Two-dimensional H in an anisotropic trap: finding a lower bound with a short, complete proof

An electron moves in the xz plane at distance r from a charge 1 fixed at the origin, and at distance ρ from the z axis. A harmonic trap centred on the origin has frequency 15 along z and 4 across. E is the ground-state energy. In atomic units
  H = −∇²/2 + V, with V = −1/r + 8ρ² + 225z²/2.
A large variational calculation gives a computed E, which guides the searches but is not used in the proofs. The task is to prove a lower bound without a basis set, and to find an upper bound.

The configurations are 0 ≤ ρ ≤ r, and V = −1/r + 225r²/2 − 209ρ²/2. The lowest state is unique and has no nodes, so it is a function of r and ρ². With Δ = ∇², off the axis,
  |∇r|² = 1, |∇ρ|² = 1, ∇r·∇ρ = ρ/r, Δr = 1/r, Δρ = 0.

The local energy of φ = exp(−S) is
  W = Hφ/φ = V + ΔS/2 − |∇S|²/2.
For any state ψ of this form, integration by parts gives ⟨ψ|H − W|ψ⟩ = ∫|∇ψ − ψ∇φ/φ|²/2 ≥ 0, so E ≥ inf W (Barta's inequality). Here S must be finite inside the region. It may have cusps, but no kink across a line, which would add a delta function to W. To be checked by hand, the proof must be short, so allow at most 15 terms in the numerator of W minus a constant, as one fraction in r and ρ. Limits are for ε → 0⁺. Proved bounds are rounded outwards.

A beam search adds simple terms to S one at a time, within that limit, with constants sized from the variational calculation. At each step it keeps up to three forms of S, judged by their gap to the computed E and the length of the numerator, and in all it tries about 110. The steps below retrace the winning form, and show in hindsight that all but the last fall short of the final bound. Each new term is compared with others that are picked afterwards, from those that do clearly worse, or from the best few of those that are too long for the search.

Start with S = αr, for which
  W = (α − 2)/(2r) − α²/2 + 225r²/2 − 209ρ²/2.
A search over simple configurations finds one that bounds inf W from above.
  At r = 0.2, ρ = 0.2 (perpendicular to the axis), W is W₁ = −α²/2 + 5α/2 − 117/25.
So inf W ≤ W₁ = −311/200 − (2α − 5)²/8. Whatever the coefficients, that is at most −1.5.

Some candidates for a term βf, with all the coefficients optimized (computed):
  f | terms in the numerator | best β | inf W
  ρ² | 5 | no gain (meaning under about 1% of what is left to gain)
  ρ²/(0.3 + r) | 16 | −0.83 | −0.6
  r(r² − ρ²)/(0.1 + r) | 16 | 6.0 | 2.3
  r² | 5 | 1.0 | −0.7
  ln(0.2 + r²) | 10 | 0.18 | −1.2
  ρ⁴/r³ | 9 | −0.12 | −0.9
  ρ²/r | 7 | −0.21 | −0.9
Another candidate within the limit, r² − ρ², does better at this step. But the winning form has f = r², for which Δf = 4, so that S = αr + βr² and
  W = (α − 2)/(2r) + 2β + 225r²/2 − 209ρ²/2 − (α + 2βr)²/2.
A search over simple configurations finds a few that bound inf W from above.
  At r = 1/ε, ρ = 1/ε (far away, perpendicular to the axis), ε²W tends to C₁ = 8 − 2β², which must not be negative.
  At r = 0.2, ρ = 0.2 (perpendicular to the axis), W is W₁ = −α²/2 − 2αβ/5 − 2β²/25 + 5α/2 + 2β − 117/25.
So inf W ≤ W₁ + C₁/6 = −α²/2 − 2αβ/5 − 31β²/75 + 5α/2 + 2β − 251/75 = 317/600 − (10α + 4β − 25)²/200 − (2β − 3)²/12. Whatever the coefficients, that is at most 0.6.

Some candidates for a term γf, with all the coefficients optimized (computed):
  f | terms in the numerator | best γ | inf W
  ln(0.05 + r² − ρ²) | 19 | 0.14 | 1.3
  r(r² − ρ²)/(0.1 + r) | 16 | 5.1 | 3.1
  ρ² | 6 | −3.7 | 2.7
  ln(0.1 + ρ²) | 13 | −0.17 | 0.2
The winning form has f = ρ², for which Δf = 2, so that S = αr + βr² + γρ².
The optimum has α ≈ 2.00, β ≈ 5.11 and γ ≈ −3.75. To leave room to round the coefficients, aim for E ≥ 2.6.

Round the coefficients to fractions one at a time, optimizing the rest again. Repeat with larger denominators, and keep the shortest proof found. With S = 2r + 5r² − 11ρ²/3,
  ∂S/∂r = 2 + 10r
  ∂S/∂ρ = −22ρ/3
  ΔS = 2/r + 38/3
Multiply W − 2.6 by D = 90r, which is positive, one part at a time:
  D(V − 2.6) = −90 − 234r + 10125r³ − 9405rρ²
  DΔS/2 = 90 + 570r
  D|∇S|²/2 = 180r(1 + 5r)² − 1320ρ²(1 + 5r) + 2420rρ²
    = 180r + 1800r² − 1320ρ² + 4500r³ − 4180rρ²
  N = D(W − 2.6) = 156r − 1800r² + 1320ρ² + 5625r³ − 5225rρ²
Put ρ = rv, with r ≥ 0 and 0 ≤ v ≤ 1. Then
  N = 156r − 1800r² + 5625r³ + 1320r²v² − 5225r³v²
Rounding each coefficient down gives N ≥ 2Q, where
  Q = rQ₁
  Q₁ = 78 − 900r + 2810r² + 660rv² − 2615r²v²
    Its terms come closest to cancelling near r = 0.64, v² = 1, so try simple squares, including some that are small there, and choose among them by linear programming:
    = 75(1 − 6r)²(1 − v²) + 3v²(5 − 8r)² + 107r²(1 − v²) + 3 + 3r²
In the final forms, every term is a product of squares and of factors that are nonnegative in the allowed ranges, so W ≥ 2.6 everywhere, and E ≥ 2.6.

For an upper bound, try ψ = P exp(−S), with S = αr and P a polynomial. With the parameters optimized (computed), a constant polynomial gives 5.53. Add up to three more terms, one at a time, for as long as each closes at least 5% of the gap to the computed E and leaves the working short.
For the first of them, eight candidates are tried. The best, and a few of those that do clearly worse, would give:
  r²: 4.94
  r: 4.49
  r⁴: 5.29
  ρ⁴: 5.53
Keep r.
The other seven are tried for the next term, and are listed in the same way:
  ρ⁴: 4.12
  rρ²: 3.91
  r²: 4.34
  r² − ρ²: 3.82
Keep r² − ρ².
The other six are tried for the next term, and are listed in the same way:
  ρ⁴: 3.820
  rρ²: 3.813
  r²: 3.811
  r³: 3.817
Keep r².

Take S = 17r/3 and P = 2 + 10r − 18(r² − ρ²) + 3r². By the variational principle E ≤ ⟨WP² + |∇P|²/2⟩/⟨P²⟩, where ⟨X⟩ is the mean of X with weight exp(−2S). Here
  W = V + ΔS/2 − |∇S|²/2 = 11/(6r) − 289/18 + 225r²/2 − 209ρ²/2
  P² = 4 + 40r + 40r² + 72ρ² − 300r³ + 360rρ² + 225r⁴ − 540r²ρ² + 324ρ⁴
  |∇P|²/2 = 50 − 300r + 360ρ²/r + 450r² − 432ρ²
Averaged over directions, ρ² → r²/2, ρ⁴ → 3r⁴/8 and ρ⁶ → 5r⁶/16. The radial integral has the weight r, with r from 0 to ∞. Every integrand is then a polynomial times an exponential, and ∫rⁿ exp(−kr) = n!/kⁿ⁺¹.
With the exact means, ⟨P²⟩ ≈ 13.19 and ⟨WP² + |∇P|²/2⟩ ≈ 50.28, which proves E ≤ 3.82.

Together, 2.6 ≤ E ≤ 3.82, a window of 1.22.